Casimir inequalities for a spin-(½, 3/2) Heisenberg strip with two sites, one triangle and one square per cell

Each cell n ∈ ℤ has spins aₙ and bₙ of lengths ½ and 3/2 (ħ = 1), and

H = Σₙ [−aₙ·bₙ + aₙ·aₙ₊₁ + aₙ·aₙ₊₂ + bₙ·bₙ₊₁].

Bound the ground-state energy per cell, e, in exact rationals by adding angular momenta.

Bounds and percentage ranges are rounded outwards (lower ends down, upper ends up), but a fraction's decimal after ≈ is rounded to the nearest. The gap and percentages come from the printed bounds.

Averaged over n, let x = ⟨aₙ·bₙ⟩, y = ⟨aₙ·aₙ₊₁⟩, z = ⟨aₙ·aₙ₊₂⟩ and u = ⟨bₙ·bₙ₊₁⟩, so that e = −x + y + z + u. A block here is two groups of spins, with one coupling inside each and one between them. The pairs in a group of total length A add up to [A(A + 1) − Σs(s + 1)]/2, and groups of lengths A ≥ B have a scalar product in [−B(A + 1), AB]. A block's lowest level, averaged over its images under the lattice's symmetries, is a linear inequality on the means, and a linear program combines these.

Single bonds give x ≤ 3/4, y ≥ −3/4, z ≥ −3/4 and u ≥ −15/4, so e ≥ −3/4 − 3/4 − 3/4 − 15/4 = −6.

Blocks of three spins:
- (a₁ + a₂ + a₃)² ≥ 3/4 (spin ½ or more) puts its three pairs' sum at or above (3/4 − 3×3/4)/2, so 2y + z ≥ −3/4 (the last optimum had −9/4).
- a₃·(a₁ + a₅) ≥ −½×(1 + 1), so z ≥ −1/2 (was −3/4).
- b₂·(b₁ + b₃) ≥ −3/2×(3 + 1), so u ≥ −3 (was −15/4).
Then e = −x + (1/2)(2y + z) + (1/2)z + u ≥ −3/4 − 3/8 − 1/4 − 3 = −35/8 = −4.375. An optimal point is x = 3/4, y = −1/8, z = −1/2, u = −3. Such blocks of four, five or six gain nothing in x, y, z and u alone.

Bring in the uncoupled p = ⟨aₙ·bₙ₊₂ + bₙ·aₙ₊₂⟩/2 and q = ⟨bₙ·bₙ₊₂⟩, which must cancel in the end:
- With a₁ + a₃ of length 0 or 1, −2 b₁·(a₁ + a₃) + 3 a₁·a₃ is at least 0 − 9/4 = −9/4 or −3 + 3/4 = −9/4, so −2x + 3z − 2p ≥ −9/4.
- With a₁ + b₃ and b₁ + a₃ of lengths (1, 1), (1, 2), (2, 1) or (2, 2), −2 (a₁ + b₃)·(b₁ + a₃) + a₁·b₃ + 2 b₁·a₃ is at least −2 − 5/4 − 5/2 = −23/4, −4 − 5/4 + 3/2 = −15/4, −4 + 3/4 − 5/2 = −23/4 or −8 + 3/4 + 3/2 = −23/4, so −4x − 2z + 3p − 2q ≥ −23/4.
- With b₁ + b₃ of length 0, 1, 2 or 3, 2 b₂·(b₁ + b₃) + b₁·b₃ is at least 0 − 15/4 = −15/4, −5 − 11/4 = −31/4, −9 − 3/4 = −39/4 or −12 + 9/4 = −39/4, so 4u + q ≥ −39/4.
Then e = −(1/8)x + (3/16)(−2x + 3z − 2p) + (1/8)(−4x − 2z + 3p − 2q) + (1/2)(2y + z) + (3/16)z + (1/4)(4u + q) ≥ −3/32 − 27/64 − 23/32 − 3/8 − 3/32 − 39/16 = −265/64 ≈ −4.1406. An optimal point is x = 3/4, y = −1/8, z = −1/2, u = −177/64, p = −3/8, q = 21/16.

Bring in the uncoupled r = ⟨aₙ·bₙ₊₁ + bₙ·aₙ₊₁⟩/2, which must cancel in the end:
- With a₁ + a₂ and b₁ + b₂ of lengths (0, 0), (0, 1), (0, 2), (0, 3), (1, 0), (1, 1), (1, 2) or (1, 3), −2 (a₁ + a₂)·(b₁ + b₂) + a₁·a₂ + b₁·b₂ is at least −9/2, −7/2, −3/2, 3/2, −7/2, −9/2, −9/2 or −7/2, so −4x + y + u − 4r ≥ −9/2.
- With a₁ + b₁ + a₃ + b₃ of length 0, 1, 2, 3 or 4, 8 b₂·(a₁ + b₁ + a₃ + b₃) + 3 (a₁·b₁ + a₁·a₃ + a₁·b₃ + b₁·a₃ + b₁·b₃ + a₃·b₃) is at least −27/2, −61/2, −81/2, −87/2 or −87/2, so 6x + 3z + 16u + 6p + 3q + 16r ≥ −87/2.
- With b₁ + a₃ of length 1 or 2, −4 b₃·(b₁ + a₃) + 3 b₁·a₃ is at least −6 − 15/4 = −39/4 or −12 + 9/4 = −39/4, so −4x + 3p − 4q ≥ −39/4.
Then e = (5/48)(−4x + y + u − 4r) + (5/192)(6x + 3z + 16u + 6p + 3q + 16r) + (13/64)(−2x + 3z − 2p) + (13/192)(−4x − 2z + 3p − 2q) + (1/64)(−4x + 3p − 4q) + (43/96)(2y + z) + (23/192)(4u + q) ≥ −15/32 − 145/128 − 117/256 − 299/768 − 39/256 − 43/128 − 299/256 = −197/48 ≈ −4.1042. An optimal point is x = 17/24, y = −5/24, z = −1/3, u = −137/48, p = −1/12, q = 5/3, r = −67/192.

All two-group blocks of up to six among nine consecutive spins (ordered a₁, b₁, a₂, …), with 13 unknowns, give e ≥ −4.0923 from 12 inequalities, a separate certificate that is not printed. The uncoupled p, q and r were picked with hindsight, by trying subsets of the means in this program's certificate.

From above, take products of blocks in which two groups at full length are coupled to their least total spin. The projection theorem gives the moments, and a bond between blocks has their product. Periods of 1, 2, 3 and 4 cells were searched.
- Single spins, repeated every two cells: point a₁, b₁ up and a₂, b₂ down. Then x = 3/4, y = −1/4, z = 1/4 and u = −9/4, so e ≤ −3.
- Pairs: nothing lower was found.
- Up to four spins, repeated every four cells: couple b₂ + a₄ + b₄ (spin 7/2) with b₃ to total spin 2, pointing down, so that, for example, ⟨b₃·a₄⟩ = −27/28, ⟨b₂·b₃⟩ = −81/28, ⟨aᶻ₄⟩ = −3/7, ⟨bᶻ₂⟩ = −9/7 and ⟨bᶻ₃⟩ = 1; point a₁, b₁, a₃ up and a₂ down. Then x = (2×3/4 + 9/14 + 1/2)/4 = 37/56, y = (−2×1/4 − 2×3/14)/4 = −13/56, z = (2×1/4 + 2×3/14)/4 = 13/56 and u = (−2×27/14 − 2×81/28)/4 = −135/56, so e ≤ −43/14 ≈ −3.0714.

Numerically, weighted clusters of 9 spins certify e ≥ −3.796 (0.6 s for the best cluster tried), and a matrix-product state of bond dimension 32 certifies e ≤ −3.635 (1 s). The gap between the rational bounds −4.0923 (from all two-group blocks) and −43/14 is 1.02, about 28% of |e| ≈ 3.635. By the numerical bounds, the rational lower bound's own error is 29 to 45% of that gap.

The matrix-product state has x = 0.6575, y = −0.3829, z = 0.1620, u = −2.7570, p = 0.5326, q = 1.8579 and r = −0.7043 (uncertified). Its excess over −197/48, which includes its own error, is the sum of each inequality's slack times its multiplier:

inequality | slack | multiplier | product
−4x + y + u − 4r ≥ −9/2 | 1.5473 | 5/48 | 0.1612
6x + 3z + 16u + 6p + 3q + 16r ≥ −87/2 | 1.3195 | 5/192 | 0.0344
−2x + 3z − 2p ≥ −9/4 | 0.3558 | 13/64 | 0.0723
−4x − 2z + 3p − 2q ≥ −23/4 | 0.6780 | 13/192 | 0.0459
−4x + 3p − 4q ≥ −39/4 | 1.2862 | 1/64 | 0.0201
2y + z ≥ −3/4 | 0.1462 | 43/96 | 0.0655
4u + q ≥ −39/4 | 0.5799 | 23/192 | 0.0695

These products, from the rounded means, add up to 0.4689.